What the relaxed density matrices get wrong

Example 1: formamidine with its N1–C bond stretched to 1.90 Å, in 6-31G

Formamidine (CH₄N₂, SMILES NC=N, with its heavy atoms numbered from the left), with its N1–C bond stretched from 1.36 to 1.90 Å. Its nuclei are fixed at these points, in Å:
N1 0.037 0.323 −1.404
C −0.008 −0.511 0.302
N3 −0.008 0.033 1.436
H4 −0.051 1.324 −1.466
H5 −0.091 −0.205 −2.248
H6 −0.003 −1.596 0.265
H7 −0.008 1.051 1.415
We keep 18 electrons in 32 localized RHF/6-31G orbitals, and freeze 6 core electrons. Filled in Hartree–Fock: 1 = p(N1), 2 = σ(N1–C), 3 = σ(N1–H4), 4 = σ(N1–H5), 5 = σ(C–N3), 6 = πx(C–N3), 7 = σ(C–H6), 8 = sp(N3), 9 = σ(N3–H7). Empty: 10 = σ*(N1–C), 11 = σ*(N1–H4), 12 = σ*(N1–H5), 13 = σ*(C–N3), 14 = π*(C–N3), 15 = σ*(C–H6), 16 = σ*(N3–H7). Outer (empty, and beyond the valence shells): 17–20 = s, px, py, pz on N1; 21–24 = s, px, py, pz on C; 25–28 = s, px, py, pz on N3; 29 = s on H4; 30 = s on H5; 31 = s on H6; 32 = s on H7.

H is the Hamiltonian in these orbitals, defined by its integrals rounded to doubles, and E₀ is its lowest singlet energy, in this finite basis and not the continuum. Energies are in millihartree, measured from the Hartree–Fock energy, rounded to −148.90861 hartree. Hartree–Fock means the solution that our iterations reach, which need not be the lowest. Bounds are proved, rounding errors included, and other numbers are only computed. The bounds are rounded outwards, and the windows between them come from the printed numbers. A solve can stop short of its optimum, usually by under 0.1 millihartree, so two solves of the same program can differ slightly.

A lower bound L comes from a semidefinite program that writes H − L as a sum of squares, plus terms that vanish at this electron number and spin. The P, Q and G conditions supply the squares O†O in which O is a sum of terms a_p a_q (P), of terms a†_p a†_q (Q), or of terms a†_p a_q and a constant (G). The T2′ condition supplies (C + u)†(C + u) + (C + v)(C + v)†, whose three-body parts cancel. Here C is a sum of cubic terms a†_p a_q a_r, and u and v are sums of single annihilators. The T1 condition supplies C†C + CC† with C a sum of terms a_p a_q a_r. For a singlet, T1 and T2′ each split by the spin of C, into a doublet and a quartet part. The quartet part of T2′ has no u or v, so it is plain T2. The dual program minimizes the energy over one- and two-electron density matrices that give the vanishing terms a zero mean and no allowed square a negative one. No real state need have these relaxed density matrices. A square's mean is a quadratic form in its coefficients, so each condition says that this form's matrix has no negative eigenvalue. To write it, we normal-order the terms with respect to Hartree–Fock, and count distinct products of spin-orbital operators as orthonormal.

An upper bound comes from a trial state, for which we try two or more choices of orbitals and starting point, suggested by a rough solve with the whole T2′ doublet, and keep the most promising. Apart from the bound, we compute the state's second-order perturbation correction, from a random sample of its terms if there are too many to sum. After the rough solve, each solve starts near the trial state's density matrices or from an earlier solution, so a relaxed value that hardly affects the lower bound can stay too close to the trial state's.

A selected-CI trial state of about 2 million determinants in localized orbitals gives E₀ ≤ −360.1, and second-order perturbation theory would lower its energy by 4.9. In the tables of lower bounds, each row adds its own conditions to P, Q and G. T2′ there means its doublet part. Some rows restrict the index triples pqr of C, but not u and v. Occupied means filled in Hartree–Fock, and outer orbitals are the empty ones beyond the valence shells. Before the bound comes the lowest eigenvalue of the added matrix at the relaxed density matrices of P, Q and G, in thousandths. A negative eigenvalue is a violation, and any above −0.05 is shown as 0.
conditions | T2′ triples | lowest eigenvalue | E₀ ≥ | window
(a) P, Q and G alone | 0 | – | −471.6 | 111.5
(b) T2 quartet | – | −15.7 | −434.4 | 74.3
(c) T2′ with at least two indices occupied | 6318 | −36.7 | −423.3 | 63.2
(d) T2′ with q or r occupied | 15840 | −40.5 | −387.0 | 26.9
(e) T2′ in full | 32768 | −49.6 | −368.8 | 8.7

To see how each relaxation gets below the truth, we compare its density matrices with the trial state's, which are themselves only approximate. Write H as its Hartree–Fock energy plus the Fock operator and the repulsion, both normal-ordered with respect to Hartree–Fock. The class (pq|rs) holds the repulsion's terms that move one electron from q to p and another from s to r, and their adjoints, where f is a filled spin orbital and e an empty one. These are their means.
part of H | trial state | (a) | (b) | (c) | (d) | (e)
Fock operator | 422.2 | 632.8 | 596.7 | 614.8 | 519.4 | 461.6
(fe|fe), double excitations | −689.5 | −909.9 | −838.3 | −801.8 | −746.1 | −713.1
(fe|ef), exchange between a hole and a particle | 155.2 | 232.4 | 206.6 | 214.8 | 178.5 | 164.3
(ff|ee), attraction between a hole and a particle | −458.4 | −1288.6 | −1068.9 | −906.4 | −679.7 | −508.5
(ff|ff), scattering of two holes | 120.9 | 468.6 | 366.1 | 279.7 | 196.1 | 134.0
(ee|ee), scattering of two particles | 126.7 | 476.7 | 375.8 | 294.6 | 200.4 | 140.5
(ff|fe), a hole making a particle–hole pair | −8.8 | −31.0 | −24.4 | −34.6 | −19.2 | −12.7
(ee|fe), a particle making a particle–hole pair | −28.5 | −52.6 | −48.1 | −84.5 | −36.4 | −35.0
total, before rounding | −360.2 | −471.5 | −434.5 | −423.3 | −387.0 | −368.8
A total can fall slightly below its proved lower bound, as the relaxed density matrices aren't fully converged.

The Fock operator charges for moving electrons. These are the changes in occupation from Hartree–Fock, in thousandths, for some of the orbitals.
orbital | trial state | (a) | (b) | (c) | (d) | (e)
1 p(N1) | −36 | −121 | −99 | −155 | −102 | −47
2 σ(N1–C) | −73 | −93 | −92 | −94 | −81 | −79
3 σ(N1–H4) | −26 | −35 | −35 | −31 | −29 | −29
5 σ(C–N3) | −25 | −33 | −33 | −28 | −27 | −27
6 πx(C–N3) | −88 | −108 | −109 | −115 | −96 | −92
7 σ(C–H6) | −29 | −45 | −43 | −38 | −34 | −32
8 sp(N3) | −39 | −80 | −73 | −78 | −58 | −47
9 σ(N3–H7) | −30 | −40 | −40 | −36 | −33 | −32
10 σ*(N1–C) | 86 | 131 | 125 | 149 | 117 | 97
11 σ*(N1–H4) | 22 | 35 | 34 | 35 | 29 | 24
13 σ*(C–N3) | 24 | 35 | 33 | 35 | 30 | 26
14 π*(C–N3) | 93 | 148 | 142 | 155 | 124 | 105
15 σ*(C–H6) | 23 | 38 | 34 | 35 | 30 | 25
16 σ*(N3–H7) | 24 | 39 | 38 | 37 | 31 | 26
17 outer s(N1) | 3.4 | 5.7 | 5.2 | 5.5 | 4.4 | 3.9
18 outer px(N1) | 18 | 22 | 22 | 22 | 20 | 19
21 outer s(C) | 3.1 | 6.6 | 6.0 | 6.2 | 4.6 | 3.7
22 outer px(C) | 5.2 | 9.4 | 8.4 | 8.6 | 7.0 | 6.0
29 outer s(H4) | 2.2 | 4.5 | 4.4 | 4.3 | 3.1 | 2.6

Next we sort the amplitudes ⟨a†_a↑ a†_b↓ a_j↓ a_i↑⟩ of the double excitations by their size in the trial state. The entries are the sums of their squares, in thousandths.
size (leaving out those under 0.0003) | number | trial state | (a) | (b) | (c) | (d) | (e)
over 0.03 | 14 | 78.7 | 115 | 99.7 | 95.7 | 85.1 | 80.0
0.01 to 0.03 | 127 | 35.1 | 71.9 | 58.2 | 52.8 | 42.7 | 37.9
0.003 to 0.01 | 819 | 23.5 | 78.0 | 51.9 | 42.2 | 32.9 | 26.7
0.001 to 0.003 | 2033 | 6.38 | 39.8 | 22.7 | 15.2 | 11.0 | 8.03
0.0003 to 0.001 | 4472 | 1.51 | 16.5 | 8.95 | 4.64 | 3.08 | 2.21

Last, in each class, some of the single means that P, Q and G get most wrong. Each is of a†_p↑ a†_r↓ a_s↓ a_q↑, normal-ordered and in thousandths, and comes after its coefficient (pq|rs) in H.

Double excitations:
p,q,r,s | (pq|rs) | trial state | (a) | (b) | (c) | (d) | (e)
1,14,1,14: p(N1), π*(C–N3), p(N1), π*(C–N3) | 14 | −15.7 | −43.0 | −35.0 | −30.7 | −22.6 | −19.5
1,14,2,10: p(N1), π*(C–N3), σ(N1–C), σ*(N1–C) | −35 | 34.0 | 65.1 | 55.9 | 49.2 | 43.5 | 37.9
1,14,8,10: p(N1), π*(C–N3), sp(N3), σ*(N1–C) | −8 | 17.0 | 39.4 | 33.9 | 28.1 | 22.8 | 20.7
2,14,7,14: σ(N1–C), π*(C–N3), σ(C–H6), π*(C–N3) | 12 | −7.1 | −29.8 | −16.8 | −14.5 | −10.8 | −7.9
6,14,8,10: πx(C–N3), π*(C–N3), sp(N3), σ*(N1–C) | 53 | −40.6 | −64.0 | −56.4 | −53.9 | −49.4 | −42.7
8,13,8,16: sp(N3), σ*(C–N3), sp(N3), σ*(N3–H7) | 23 | −11.1 | −33.2 | −22.3 | −15.4 | −15.7 | −11.7
8,14,9,14: sp(N3), π*(C–N3), σ(N3–H7), π*(C–N3) | 17 | −6.1 | −27.3 | −18.2 | −16.8 | −9.8 | −6.6
9,16,9,16: σ(N3–H7), σ*(N3–H7), σ(N3–H7), σ*(N3–H7) | 172 | −80.4 | −101.7 | −91.1 | −89.9 | −84.4 | −81.2

Exchange between a hole and a particle:
p,q,r,s | (pq|rs) | trial state | (a) | (b) | (c) | (d) | (e)
1,10,10,1: p(N1), σ*(N1–C), σ*(N1–C), p(N1) | 20 | −0.9 | −6.5 | −2.8 | −0.8 | −0.7 | −1.1
1,14,10,2: p(N1), π*(C–N3), σ*(N1–C), σ(N1–C) | −35 | −6.5 | −13.8 | −10.6 | −11.3 | −8.3 | −7.5
1,14,14,1: p(N1), π*(C–N3), π*(C–N3), p(N1) | 14 | 5.1 | 24.1 | 17.3 | 20.1 | 14.2 | 8.4
8,10,10,8: sp(N3), σ*(N1–C), σ*(N1–C), sp(N3) | 39 | 5.9 | 13.2 | 10.7 | 12.5 | 8.9 | 7.7

Attraction between a hole and a particle:
p,q,r,s | (pq|rs) | trial state | (a) | (b) | (c) | (d) | (e)
1,1,10,10: p(N1), p(N1), σ*(N1–C), σ*(N1–C) | 436 | −4.2 | −21.6 | −17.0 | −17.6 | −11.3 | −5.6
2,2,14,14: σ(N1–C), σ(N1–C), π*(C–N3), π*(C–N3) | 348 | −3.6 | −17.3 | −12.4 | −8.9 | −6.3 | −4.1
8,8,14,14: sp(N3), sp(N3), π*(C–N3), π*(C–N3) | 462 | −4.8 | −20.4 | −16.0 | −13.9 | −9.4 | −6.0

Scattering of two holes:
p,q,r,s | (pq|rs) | trial state | (a) | (b) | (c) | (d) | (e)
1,1,6,6: p(N1), p(N1), πx(C–N3), πx(C–N3) | 211 | 0.9 | 18.5 | 14.1 | 14.1 | 7.5 | 1.8
1,1,7,7: p(N1), p(N1), σ(C–H6), σ(C–H6) | 231 | 0.3 | 13.0 | 9.9 | 8.0 | 3.6 | 0.7
1,1,8,8: p(N1), p(N1), sp(N3), sp(N3) | 175 | 0.9 | 22.6 | 14.0 | 17.2 | 7.6 | 1.8
2,2,8,8: σ(N1–C), σ(N1–C), sp(N3), sp(N3) | 233 | 1.4 | 12.6 | 9.5 | 5.7 | 4.0 | 2.3

Scattering of two particles:
p,q,r,s | (pq|rs) | trial state | (a) | (b) | (c) | (d) | (e)
10,10,10,10: σ*(N1–C), σ*(N1–C), σ*(N1–C), σ*(N1–C) | 571 | 23.3 | 34.3 | 33.4 | 30.8 | 27.2 | 24.1
10,10,14,14: σ*(N1–C), σ*(N1–C), π*(C–N3), π*(C–N3) | 417 | 6.9 | 24.6 | 20.6 | 17.5 | 11.1 | 8.3
14,14,14,14: π*(C–N3), π*(C–N3), π*(C–N3), π*(C–N3) | 530 | 27.8 | 42.1 | 38.4 | 35.5 | 33.0 | 28.4

A hole making a particle–hole pair:
p,q,r,s | (pq|rs) | trial state | (a) | (b) | (c) | (d) | (e)
1,1,1,14: p(N1), p(N1), p(N1), π*(C–N3) | −62 | 1.1 | 9.8 | 6.7 | 8.6 | 5.2 | 2.0
1,1,2,10: p(N1), p(N1), σ(N1–C), σ*(N1–C) | 143 | −2.0 | −9.9 | −8.1 | −12.0 | −6.9 | −3.1
1,6,14,6: p(N1), πx(C–N3), π*(C–N3), πx(C–N3) | 18 | 5.6 | 12.8 | 11.3 | 7.7 | 6.4 | 7.0

A particle making a particle–hole pair:
p,q,r,s | (pq|rs) | trial state | (a) | (b) | (c) | (d) | (e)
1,14,14,14: p(N1), π*(C–N3), π*(C–N3), π*(C–N3) | 33 | −0.2 | −5.3 | −4.1 | −5.0 | −1.3 | −0.8
2,10,14,14: σ(N1–C), σ*(N1–C), π*(C–N3), π*(C–N3) | −98 | 2.3 | 8.0 | 7.8 | 8.8 | 5.1 | 3.3

With P, Q and G alone, 16 of the 27 errors here that have a nonzero coefficient lower the energy. Over whole classes, that relaxation's errors are 210.6 in the Fock operator, −220.4 in the double excitations, 77.2 in the exchange, −830.2 + 347.7 + 350.0 = −132.5 in the attraction and scattering together, and −22.2 − 24.1 = −46.3 in the last two classes.

Example 2: cyanamide with its N1–C bond stretched to 2.30 Å, in 6-31G

The definitions and methods carry over from above, with every symbol now referring to this example.

Cyanamide (CH₂N₂, SMILES NC#N, with its heavy atoms numbered from the left), with its N1–C bond stretched from 1.32 to 2.30 Å. Its nuclei are fixed at these points, in Å:
N1 −1.679 0.103 0
C 0.617 −0.029 0
N3 1.763 −0.031 0
H4 −2.145 −0.167 −0.853
H5 −2.145 −0.167 0.853
We keep 16 electrons in 28 localized RHF/6-31G orbitals, and freeze 6 core electrons. Filled in Hartree–Fock: 1 = sp(N1), 2 = σ(N1–C), 3 = σ(N1–H4), 4 = σ(N1–H5), 5 = σ(C–N3), 6 = πz(C–N3), 7 = π(C–N3), 8 = sp(N3). Empty: 9 = σ*(N1–C), 10 = σ*(N1–H4), 11 = σ*(N1–H5), 12 = σ*(C–N3), 13 = πz*(C–N3), 14 = π*(C–N3). Outer (empty, and beyond the valence shells): 15–18 = s, px, py, pz on N1; 19–22 = s, px, py, pz on C; 23–26 = s, px, py, pz on N3; 27 = s on H4; 28 = s on H5.

Energies are in millihartree, measured from the Hartree–Fock energy, rounded to −147.62417 hartree.

A selected-CI trial state of about 2 million determinants in natural orbitals gives E₀ ≤ −390.0, and second-order perturbation theory would lower its energy by 3.3.
conditions | T2′ triples | lowest eigenvalue | E₀ ≥ | window
(a) P, Q and G alone | 0 | – | −493.2 | 103.2
(b) T1 | – | −30.9 | −465.2 | 75.2
(c) T2 quartet | – | −24.0 | −460.2 | 70.2
(d) T2′ with q or r occupied | 10752 | −43.7 | −416.7 | 26.7
(e) T2′ with at most one outer index | 10976 | −64.2 | −411.4 | 21.4
(f) T2′ in full | 21952 | −68.8 | −399.1 | 9.1

part of H | trial state | (a) | (b) | (c) | (d) | (e) | (f)
Fock operator | 523.7 | 755.9 | 702.6 | 728.8 | 645.3 | 606.9 | 573.8
(fe|fe), double excitations | −699.9 | −858.4 | −822.7 | −803.0 | −738.7 | −739.0 | −714.9
(fe|ef), exchange between a hole and a particle | 209.9 | 280.0 | 262.3 | 256.7 | 233.5 | 230.2 | 217.6
(ff|ee), attraction between a hole and a particle | −749.4 | −1537.0 | −1343.1 | −1408.5 | −1028.3 | −893.7 | −816.6
(ff|ff), scattering of two holes | 197.0 | 500.1 | 434.4 | 438.8 | 283.2 | 238.3 | 211.2
(ee|ee), scattering of two particles | 213.2 | 525.6 | 443.2 | 471.3 | 302.3 | 258.7 | 229.6
(ff|fe), a hole making a particle–hole pair | −20.0 | −54.2 | −48.7 | −40.9 | −34.4 | −33.1 | −26.4
(ee|fe), a particle making a particle–hole pair | −64.6 | −105.6 | −92.9 | −103.4 | −79.5 | −79.6 | −73.7
total, before rounding | −390.1 | −493.5 | −464.9 | −460.2 | −416.6 | −411.3 | −399.3
A total can fall slightly below its proved lower bound, as the relaxed density matrices aren't fully converged.

These are the changes in occupation from Hartree–Fock, in thousandths, for some of the orbitals.
orbital | trial state | (a) | (b) | (c) | (d) | (e) | (f)
1 sp(N1) | −71 | −203 | −164 | −191 | −166 | −120 | −93
2 σ(N1–C) | −271 | −250 | −269 | −266 | −275 | −273 | −275
3 σ(N1–H4) | −29 | −41 | −39 | −41 | −34 | −32 | −32
5 σ(C–N3) | −29 | −38 | −38 | −37 | −31 | −31 | −31
6 πz(C–N3) | −86 | −132 | −119 | −127 | −102 | −95 | −95
8 sp(N3) | −56 | −113 | −99 | −97 | −81 | −75 | −69
9 σ*(N1–C) | 334 | 488 | 448 | 480 | 422 | 375 | 367
10 σ*(N1–H4) | 30 | 47 | 42 | 44 | 39 | 34 | 33
12 σ*(C–N3) | 19 | 30 | 26 | 28 | 24 | 21 | 21
13 πz*(C–N3) | 82 | 107 | 103 | 105 | 99 | 92 | 89
15 outer s(N1) | 5.4 | 7.6 | 7.6 | 7.3 | 6.5 | 6.8 | 5.9
16 outer px(N1) | 7 | 10 | 10 | 10 | 9 | 8 | 8
19 outer s(C) | 5 | 10 | 10 | 10 | 8 | 8 | 6
20 outer px(C) | 5.6 | 9.9 | 9.0 | 9.4 | 7.6 | 7.5 | 6.3
27 outer s(H4) | 2.3 | 4.2 | 4.5 | 4.0 | 3.0 | 3.4 | 2.6

Next we sort the amplitudes ⟨a†_a↑ a†_b↓ a_j↓ a_i↑⟩ of the double excitations by their size in the trial state.
size (leaving out those under 0.0003) | number | trial state | (a) | (b) | (c) | (d) | (e) | (f)
over 0.03 | 32 | 170 | 192 | 186 | 179 | 165 | 167 | 167
0.01 to 0.03 | 135 | 35.4 | 70.4 | 57.4 | 53.1 | 40.7 | 41.2 | 37.3
0.003 to 0.01 | 669 | 20.1 | 53.2 | 44.0 | 38.2 | 26.3 | 25.8 | 22.0
0.001 to 0.003 | 1249 | 4.09 | 18.3 | 13.1 | 11.7 | 6.01 | 5.73 | 4.66
0.0003 to 0.001 | 2751 | 0.93 | 7.7 | 5.4 | 4.4 | 1.6 | 1.5 | 1.1

Last, in each class, some of the single means that P, Q and G get most wrong.

Double excitations:
p,q,r,s | (pq|rs) | trial state | (a) | (b) | (c) | (d) | (e) | (f)
2,13,2,13: σ(N1–C), πz*(C–N3), σ(N1–C), πz*(C–N3) | 35 | −16.2 | −61.1 | −37.4 | −39.3 | −23.4 | −22.8 | −18.7
2,14,2,14: σ(N1–C), π*(C–N3), σ(N1–C), π*(C–N3) | 35 | −16.2 | −59.1 | −37.2 | −38.5 | −23.1 | −22.4 | −18.5
2,13,8,13: σ(N1–C), πz*(C–N3), sp(N3), πz*(C–N3) | −13 | 16.4 | 41.8 | 27.6 | 26.6 | 20.0 | 18.7 | 17.9
3,10,3,10: σ(N1–H4), σ*(N1–H4), σ(N1–H4), σ*(N1–H4) | 167 | −75.0 | −96.6 | −85.4 | −86.5 | −80.2 | −77.7 | −76.7
7,13,7,13: π(C–N3), πz*(C–N3), π(C–N3), πz*(C–N3) | 16 | −11.4 | 9.1 | 1.3 | −0.3 | −8.9 | −10.8 | −11.1
8,13,8,13: sp(N3), πz*(C–N3), sp(N3), πz*(C–N3) | 58 | −36.8 | −70.3 | −55.7 | −57.6 | −45.2 | −43.3 | −38.6
9,2,9,2: σ*(N1–C), σ(N1–C), σ*(N1–C), σ(N1–C) | 168 | −249.4 | −212.5 | −224.6 | −219.4 | −232.3 | −237.4 | −239.9
14,2,14,8: π*(C–N3), σ(N1–C), π*(C–N3), sp(N3) | −13 | 16.2 | 42.7 | 27.2 | 26.4 | 20.0 | 18.4 | 17.8
14,8,14,8: π*(C–N3), sp(N3), π*(C–N3), sp(N3) | 57 | −36.1 | −68.5 | −54.5 | −56.2 | −44.4 | −42.3 | −37.9

Exchange between a hole and a particle:
p,q,r,s | (pq|rs) | trial state | (a) | (b) | (c) | (d) | (e) | (f)
6,9,9,6: πz(C–N3), σ*(N1–C), σ*(N1–C), πz(C–N3) | 10 | 0.7 | 10.9 | −0.7 | 5.6 | 1.8 | 1.3 | 2.9
9,7,7,9: σ*(N1–C), π(C–N3), π(C–N3), σ*(N1–C) | 10 | 0.6 | 12.4 | −0.4 | 5.7 | 2.1 | 1.6 | 2.9
9,8,8,9: σ*(N1–C), sp(N3), sp(N3), σ*(N1–C) | 12 | 8.2 | 23.2 | 14.7 | 17.0 | 14.2 | 14.1 | 13.5

Attraction between a hole and a particle:
p,q,r,s | (pq|rs) | trial state | (a) | (b) | (c) | (d) | (e) | (f)
1,1,9,9: sp(N1), sp(N1), σ*(N1–C), σ*(N1–C) | 520 | −18.9 | −57.7 | −52.6 | −59.7 | −44.3 | −31.7 | −24.5
8,8,14,14: sp(N3), sp(N3), π*(C–N3), π*(C–N3) | 493 | −4.5 | −20.3 | −12.5 | −13.9 | −8.5 | −7.1 | −5.8
13,13,2,2: πz*(C–N3), πz*(C–N3), σ(N1–C), σ(N1–C) | 367 | −7.4 | −27.0 | −16.4 | −17.6 | −11.7 | −8.8 | −7.9
14,14,2,2: π*(C–N3), π*(C–N3), σ(N1–C), σ(N1–C) | 368 | −7.5 | −27.3 | −16.4 | −18.2 | −12.0 | −9.0 | −8.1

Scattering of two holes:
p,q,r,s | (pq|rs) | trial state | (a) | (b) | (c) | (d) | (e) | (f)
1,1,7,7: sp(N1), sp(N1), π(C–N3), π(C–N3) | 182 | 1.7 | 21.2 | 16.9 | 24.1 | 12.2 | 6.4 | 3.5
2,2,1,1: σ(N1–C), σ(N1–C), sp(N1), sp(N1) | 380 | 14.2 | 32.6 | 25.7 | 32.8 | 25.7 | 20.2 | 17.3
6,6,1,1: πz(C–N3), πz(C–N3), sp(N1), sp(N1) | 181 | 1.7 | 19.3 | 15.7 | 22.2 | 12.1 | 6.3 | 3.5
8,8,1,1: sp(N3), sp(N3), sp(N1), sp(N1) | 144 | 1.8 | 25.1 | 15.1 | 20.4 | 11.2 | 7.2 | 3.4

Scattering of two particles:
p,q,r,s | (pq|rs) | trial state | (a) | (b) | (c) | (d) | (e) | (f)
13,13,9,9: πz*(C–N3), πz*(C–N3), σ*(N1–C), σ*(N1–C) | 314 | 11.5 | 24.2 | 24.0 | 25.3 | 16.8 | 14.5 | 13.5
13,13,13,13: πz*(C–N3), πz*(C–N3), πz*(C–N3), πz*(C–N3) | 556 | 20.8 | 41.0 | 30.5 | 28.7 | 25.0 | 22.3 | 21.7
14,14,9,9: π*(C–N3), π*(C–N3), σ*(N1–C), σ*(N1–C) | 316 | 11.6 | 26.2 | 25.8 | 26.3 | 17.1 | 14.8 | 13.7
14,14,13,13: π*(C–N3), π*(C–N3), πz*(C–N3), πz*(C–N3) | 511 | 9.6 | 24.5 | 14.7 | 17.0 | 12.7 | 9.6 | 9.8

A hole making a particle–hole pair:
p,q,r,s | (pq|rs) | trial state | (a) | (b) | (c) | (d) | (e) | (f)
1,9,8,1: sp(N1), σ*(N1–C), sp(N3), sp(N1) | 4 | −2.4 | −16.9 | −7.7 | −5.6 | −7.9 | −5.5 | −3.9
2,1,1,9: σ(N1–C), sp(N1), sp(N1), σ*(N1–C) | 25 | −8.5 | −22.8 | −12.2 | −21.1 | −19.5 | −15.0 | −12.6

A particle making a particle–hole pair:
p,q,r,s | (pq|rs) | trial state | (a) | (b) | (c) | (d) | (e) | (f)
2,13,9,13: σ(N1–C), πz*(C–N3), σ*(N1–C), πz*(C–N3) | −25 | 1.0 | 13.1 | 7.3 | 7.2 | 2.8 | 1.9 | 1.9
14,2,14,9: π*(C–N3), σ(N1–C), π*(C–N3), σ*(N1–C) | −25 | 1.0 | 12.5 | 7.0 | 7.0 | 2.7 | 1.8 | 1.8

With P, Q and G alone, 15 of the 28 errors here that have a nonzero coefficient lower the energy. Over whole classes, that relaxation's errors are 232.2 in the Fock operator, −158.5 in the double excitations, 70.1 in the exchange, −787.6 + 303.1 + 312.4 = −172.1 in the attraction and scattering together, and −34.2 − 41.0 = −75.2 in the last two classes.